Antiferromagnetic spin-1 bosons on the three-leg ladder at filling 1/2

Each site of the infinite three-leg ladder (A sites on the middle leg, B sites on the outer two) holds any number of spin-1 bosons, with Cartesian components a, b, c, total number n and total spin S. An A site (1/3 of all) has 2 middle bonds and 2 rung bonds, and a B site has 2 outer bonds and 1 rung bond.
H = −Σ_middle K_ij − 2 Σ_outer K_ij − 2 Σ_rung K_ij + Σ u_i, with K_ij = a_i†a_j + b_i†b_j + c_i†c_j + h.c. and u = 15n(n − 1) + (3/2)(S² − 2n).
Bound e, the lowest energy per site at mean density ⟨n⟩ = 1/2.

Bounds and percentage ranges are rounded outwards (lower ends down, upper ends up). Gaps and other percentages come from the printed numbers.

Anderson's bound writes H as a sum of overlapping cluster Hamiltonians h, each at least its lowest level. Single bonds need no chemical potential here. Each h conserves N = Σ n, so small N can be diagonalized (levels at or near the minimum are rounded down, to certified floors). For the tail of large N, h is bounded by a sum of one-site floors, since ±K_ij ≤ n_i + n_j, and S² ≥ 0 gives u ≥ −18n + 15n².
A middle bond has h = −K₁₂ + (1/6)(u₁ + u₂). For N = 0…2 the lowest levels are 0, −1.0001, −0.828. For whole n the floor is 2.5n² − 4n ≥ 3n − 4.5 on each end, so h ≥ 3N − 9, which is at least 0 from N = 3 on.
An outer bond has h = −2K₁₂ + (1/3)(u₁ + u₂). For N = 0…2 the lowest levels are 0, −2.0001, −1.657. For whole n the floor is 5n² − 8n ≥ 8n − 12 on each end, so h ≥ 8N − 24, which is at least 0 from N = 3 on.
A rung bond, from A to B, has h = −2K₁₂ + (1/3)u₁ + (1/3)u₂. For N = 0…2 the lowest levels are 0, −2.0001, −1.657. For whole n the floor is 5n² − 8n ≥ 8n − 12 on A and 5n² − 8n ≥ 8n − 12 on B, so h ≥ 8N − 24, which is at least 0 from N = 3 on.
So e ≥ 1/3 × (−1.0001) + 2/3 × (−2.0001) + 2/3 × (−2.0001) ≥ −3.001.

Trial states bound e from above. The best Gutzwiller product of one-site states that was found has probabilities P(0), P(1), … ≈ 0.511, 0.479, 0.010, <0.001, … with a condensate amplitude of 0.59 on B, and 0.511, 0.479, 0.010, <0.001, … with a condensate amplitude of 0.59 on A. From its unrounded amplitudes, on-site energy 0.3061 and hopping −2.1239 give e ≤ −1.817. Products of clusters of 2 sites, holding 1/4 of the outer bonds and 1/2 of the rung bonds, give −1.869. Matrix-product states of bond dimension 2, 4 and 8 give −1.935, −1.995 and −2.009.

In the table, a cluster's bonds first have equal weights within a class, each with its share of its ends. Then each u, n and bond gets its own weight. The chemical potential is optimized for every entry. Sectors up to the listed N (lower for a row's smaller clusters) are certified one by one, on symmetric states, which hold the lowest level by Perron–Frobenius. A star is all the bonds at one site. Gaps from the reweighted bounds to −2.009 are relative to T = 2.27, the size of the hopping energy in the matrix-product state.
clusters | sites | N ≤ | states in the largest sector | e ≥ (equal) | e ≥ (reweighted) | gap | seconds
bonds | 2, 2, 2 | 11 | 4368 | −3.001 | −3.001 | 44% | 1
pairs of adjacent bonds of one class | 3, 3, 3 | 5 | 678 | −2.419 | −2.418 | 18% | 0.4
4-rings | 4 | 6 | 6216 | −2.412 | −2.412 | 18% | 0.3
stars | 5, 4 | 8 | 92847 | −2.319 | −2.309 | 13% | 19

Once averaged over the lattice's symmetries, a state has the same ⟨n⟩, ⟨u⟩ and ⟨K⟩ throughout each class, and reweighting exploits that. The optimum of the equally weighted stars has these uncertified averages:
part | averages | its best share of the class's u or K
α: 1 A site of degree 4 | ⟨n⟩ = 0.52, ⟨u⟩ = 0.27 | 0.62
β: 2 A sites of degree 1 | ⟨n⟩ = 0.28, ⟨u⟩ = 0.08 | 0.16
γ: 2 B sites of degree 1 | ⟨n⟩ = 0.49, ⟨u⟩ = 0.22 | 0.19
2 middle bonds α–β | ⟨K⟩ = 0.65 | 1.00
2 rung bonds α–γ | ⟨K⟩ = 0.87 | 0.62
δ: 1 B site of degree 3 | ⟨n⟩ = 0.54, ⟨u⟩ = 0.33 | 0.51
ε: 2 B sites of degree 1 | ⟨n⟩ = 0.51, ⟨u⟩ = 0.24 | 0.30
ζ: 1 A site of degree 1 | ⟨n⟩ = 0.44, ⟨u⟩ = 0.18 | 0.22
2 outer bonds δ–ε | ⟨K⟩ = 0.91 | 1.00
1 rung bond δ–ζ | ⟨K⟩ = 0.84 | 0.38
After reweighting, ⟨u⟩ = 0.25 on A sites, ⟨u⟩ = 0.25 on B sites, ⟨K⟩ = 0.75 on middle bonds, ⟨K⟩ = 0.86 on rung bonds and ⟨K⟩ = 0.87 on outer bonds. Leaving the weights of n, of u or of the bonds unoptimized gives −2.313, −2.311 or −2.309. With all weights free, also making equivalent sites agree on every P(n) up to n = 4 gives −2.304. Thus −2.304 ≤ e ≤ −2.009, and the Gutzwiller bound is too high by 8.4% to 22% of T.

With the hopping scaled by s, using reweighted 4-rings:
s | e ≥ | Gutzwiller e ≤
1/4 | −0.555 | −0.394
1/2 | −1.147 | −0.829
3/4 | −1.768 | −1.304
5/4 | −3.074 | −2.365
3/2 | −3.750 | −2.941
2 | −5.134 | −4.163
As e is concave in s, the true hopping energy at s = 1 is at least (−5.134 + 2.009)/1 = −3.125 and at most (−2.009 + 0.555)/0.75 < −1.938.